A wire network of eight cells at flux 3/10 per square

· · 1 ·
2 3 4 5
6 7 8 ·
6 7 · ·

Equal digits mark the unit squares of one cell, and thin wires follow the cells' outlines. With f = 3/10 flux quanta per square, bound the lowest eigenvalue λ of (−i d/ds − a)², where a is the vector potential along a wire and junctions are Kirchhoff. In a superconductor, λ sets the Little–Parks shift of Tc.

Bounds are rounded outwards (lower ones down, upper ones up). Percentages come from the printed bounds.

From the picture's lower left corner, the junctions are at A(1, 3), B(2, 3), C(3, 3), D(0, 2), E(1, 2), F(2, 2), G(3, 2), H(2, 1), I(1, 0). A ring of length P whose flux is δ from an integer costs at least (2πδ/P)². Share out each wire's kinetic energy among rings:

cells enclosed | wires | P | flux | level | share | share×level ≥
1 | BC BC′ | 4 | 3/10 | 9π²/400 | 1/2 | 0.111
2 | AD AE DE | 4 | 3/10 | 9π²/400 | 1/2 | 0.111
3 | AB AE BF EF | 4 | 3/10 | 9π²/400 | 1/2 | 0.111
5 | CG CG′ | 4 | 3/10 | 9π²/400 | 1/2 | 0.111
6 | DE DI EI | 6 | 3/5 | 4π²/225 | 1/2 | 0.087
7 | EF EI FH HI | 6 | 3/5 | 4π²/225 | 1/2 | 0.087
8 | FG FH GH | 4 | 3/10 | 9π²/400 | 1/2 | 0.111
2, 3, 4, 6, 7, 8 | AB AD BC CG DI GH HI | 12 | 12/5 | π²/225 | 1/2 | 0.021

No wire's shares may exceed 1 in all, and each wire collects share×level from every ring through it. The phase θ is for later.

wire | cells beside it | ℓ | θ = 2πf∫x dy | share used | cost per probability
AB | 3 | 1 | 0 | 1 | 0.111 + 0.021 = 0.132
AD | 2 | 2 | 0 | 1 | 0.111 + 0.021 = 0.132
AE | 2, 3 | 1 | −3π/5 | 1 | 0.111 + 0.111 = 0.222
BC | 1, 4 | 1 | 0 | 1 | 0.111 + 0.021 = 0.132
BC′ | 1 | 3 | −3π/5 | 1/2 | 0.111
BF | 3, 4 | 1 | −6π/5 | 1/2 | 0.111
CG | 4, 5 | 1 | −9π/5 | 1 | 0.111 + 0.021 = 0.132
CG′ | 5 | 3 | −12π/5 | 1/2 | 0.111
DE | 2, 6 | 1 | 0 | 1 | 0.111 + 0.087 = 0.198
DI | 6 | 3 | 0 | 1 | 0.087 + 0.021 = 0.108
EF | 3, 7 | 1 | 0 | 1 | 0.111 + 0.087 = 0.198
EI | 6, 7 | 2 | −6π/5 | 1 | 0.087 + 0.087 = 0.174
FG | 4, 8 | 1 | 0 | 1/2 | 0.111
FH | 7, 8 | 1 | −6π/5 | 1 | 0.087 + 0.111 = 0.198
GH | 8 | 2 | −9π/5 | 1 | 0.111 + 0.021 = 0.132
HI | 7 | 2 | −6π/5 | 1 | 0.087 + 0.021 = 0.108

The cheapest wire bounds the whole, so λ ≥ 0.108, set by DI and HI. From above, London's trial state has constant modulus. If its phase winds (0, 0, 0, 1, 0, 1, 1, 0) times around the cells, its loop currents 2πj obey Kirchhoff's equations, with lengths as resistances and winding − flux as the source:

4j₁ − j₄ = −3/10
4j₂ − j₃ − j₆ = −3/10
−j₂ + 4j₃ − j₄ − j₇ = −3/10
−j₁ − j₃ + 4j₄ − j₅ − j₈ = 1 − 3/10
−j₄ + 4j₅ = −3/10
−j₂ + 6j₆ − 2j₇ = 1 − 3/5
−j₃ − 2j₆ + 6j₇ − j₈ = 1 − 3/5
−j₄ − j₇ + 4j₈ = −3/10

Thus j ≈ (−0.03935, −0.06200, −0.03321, 0.14260, −0.03935, 0.08519, 0.08658, −0.01771), and Σj×(right side) ≈ 0.2260. Times 4π², over the total length 26, this gives λ ≤ 0.3432. The windings (0, 0, 0, 1, 0, 0, 1, 0) give the next-lowest value, 0.3924.

Solving on each wire gives an exact count. The levels below k² number Σ⌊kℓ/π⌋ plus the negative pivots of the Hermitian matrix with diagonal Σ cot kℓ and off-diagonals −Σexp(iθ)/sin kℓ.

Here every kℓ is below π, so only the pivots count.

k | pivots, A to I | count
0.4972 | 4.34, 4.59, 2.95, 2.15, 3.02, 5.14, 2.53, 1.75, 0.0012 | 0
0.4973 | 4.33, 4.59, 2.95, 2.15, 3.02, 5.14, 2.53, 1.75, −0.00013 | 1

The count gives 0.247207 ≤ λ ≤ 0.247308. The rings reach 44% of that upper bound, and London's exceeds it by 39%.

The three methods at this and other fields:

flux f | rings' bound, best shares | λ | London's bound | windings
1/12 | 0.0478 | 0.0694 to 0.0695 | 0.0737 | (0, 0, 0, 0, 0, 0, 0, 0)
1/6 | 0.106 | 0.181 to 0.182 | 0.207 | (0, 0, 0, 0, 0, 0, 1, 0)
1/4 | 0.134 | 0.250 to 0.251 | 0.355 | (0, 0, 0, 1, 0, 1, 0, 0)
3/10 | 0.117 | 0.247207 to 0.247308 | 0.344 | (0, 0, 0, 1, 0, 1, 1, 0)
1/3 | 0.0846 | 0.226 to 0.227 | 0.326 | (0, 0, 0, 1, 0, 1, 1, 0)
5/12 | 0.0594 | 0.198 to 0.199 | 0.384 | (0, 0, 0, 1, 0, 1, 1, 0)
1/2 | 0.126 | 0.181 to 0.182 | 0.451 | (0, 1, 0, 1, 0, 1, 1, 0)